Extinction rate of a population with threshold infection, coalescence and triplet annihilation

Each site of an infinite chain is empty (0) or holds a particle (1). Strings of adjacent sites change as follows:
1 → 0 at rate 1
100 → 110, 001 → 011 and 101 → 111 at rate 0.5 each
11 → 10 and 11 → 01 at rate 1 each
111 → 000 at rate 1.5
Bound the gap α above the empty state: the supremum of the rates at which the mean particle number decays exponentially from every finite start.

Bounds are rounded outwards (lower ones down, upper ones up). The percentage width comes from the printed bounds.

Let [w] count the occurrences of a pattern w, with * for any site, and let a prime denote the expected rate of change. Empty sites can be eliminated, as in [10] = [1] − [11]. Then
[1]′ = −3[11] − 0.5[1*1] − 4[111]
[11]′ = [1] − 5[11] − 5[111] − 3[1111]
[1*1]′ = [11] − 2[1*1] − 4.5[111] + [1**1] − 2[1*11] − 2[11*1] − 2[1111] − 1.5[1*111] − 1.5[111*1]
[111]′ = [11] + 0.5[1*1] − 10[111] − 5[1111] − 3[11111]

Lower bounds. These equations need not close. It is enough to find a combination F, at least a multiple of the particle number, with F′ ≤ −γF in every finite configuration; then α ≥ γ.
- F = [1] has F′ = −3[11] − 0.5[1*1] − 4[111]. On the configurations 1, 11, 101, 111, 1001, 1011, 1101, 1111, −F′/F is 0, 1.50, 0.25, 3.50, 0, 1.17, 1.17, 4.50. In general −F′ = 3[11] + 0.5[101] + 4.5[111] ≥ 0, which does not show decay.
- F = 5[1] − 3[11] = 2[1] + 3[01] has F′ = −3[1] − 2.5[1*1] − 5[111] + 9[1111]. On the configurations 1, 11, 101, 111, 1001, 1011, 1101, 1111, −F′/F is 0.60, 0.86, 0.85, 1.83, 0.60, 0.96, 0.96, 1.64. In general −F′ − 0.6F = 0.3[11] + 1.5[011] + 2.5[101] + 9[0111] ≥ 0, so α ≥ 0.6.
- F = 50[1] − 34[11] − 6[1*1] + 8[111] = 18[1] + 24[01] + 6[001] + 2[010] has F′ = −34[1] + 22[11] − 9[1*1] − 83[111] − 6[1**1] + 12[1*11] + 12[11*1] + 74[1111] + 9[1*111] + 9[111*1] − 24[11111]. On the configurations 1, 11, 101, 111, 1001, 1011, 1101, 1111, −F′/F is 0.68, 0.70, 0.82, 1.79, 0.74, 0.75, 0.75, 1.59. In general −F′ − 0.68F = 1.12[11] + 1.08[101] + 4.64[111] + 6[0101] + 62[0111] + 6[1001] + 6[1010] + 9[00111] + 6[01110] + 9[11100] ≥ 0, so α ≥ 0.68.

Upper bounds. Ending the process once its particles span more than 3 sites only speeds the decay. The shapes 1, 11, 101, 111 then have the generator G = [[−2,1,0,0], [4,−5,0,1], [2,0,−3.5,0.5], [0,4,3,−9.5]]. The vector f = (19, 22, 17, 16) has −Gf = (16, 18, 13.5, 13) ≤ 0.843f, so α ≤ 0.843. Widths 2, 4, 6, 9, 12 with f optimized give 1.00, 0.780, 0.7497, 0.74434, 0.744009 (the last in 4 s).

An F with F′ ≥ −γF likewise gives α ≤ γ. Linear programs over the patterns up to each length, verified in integers, give:
length | α ≥ | α ≤ | seconds
1 | none | 7.50 | 0.2
2 | 0.605 | 1.27 | 0.2
3 | 0.687 | 0.964 | 0.2
4 | 0.7400 | 0.817 | 0.3
5 | 0.74337 | 0.769 | 0.3
6 | 0.74388 | 0.7530 | 0.7
8 | 0.743980 | 0.7453 | 14

So 0.743980 ≤ α ≤ 0.744009, a width of 0.0039% of the upper bound. Of the lengths tried, 2 is the first to prove exponential extinction.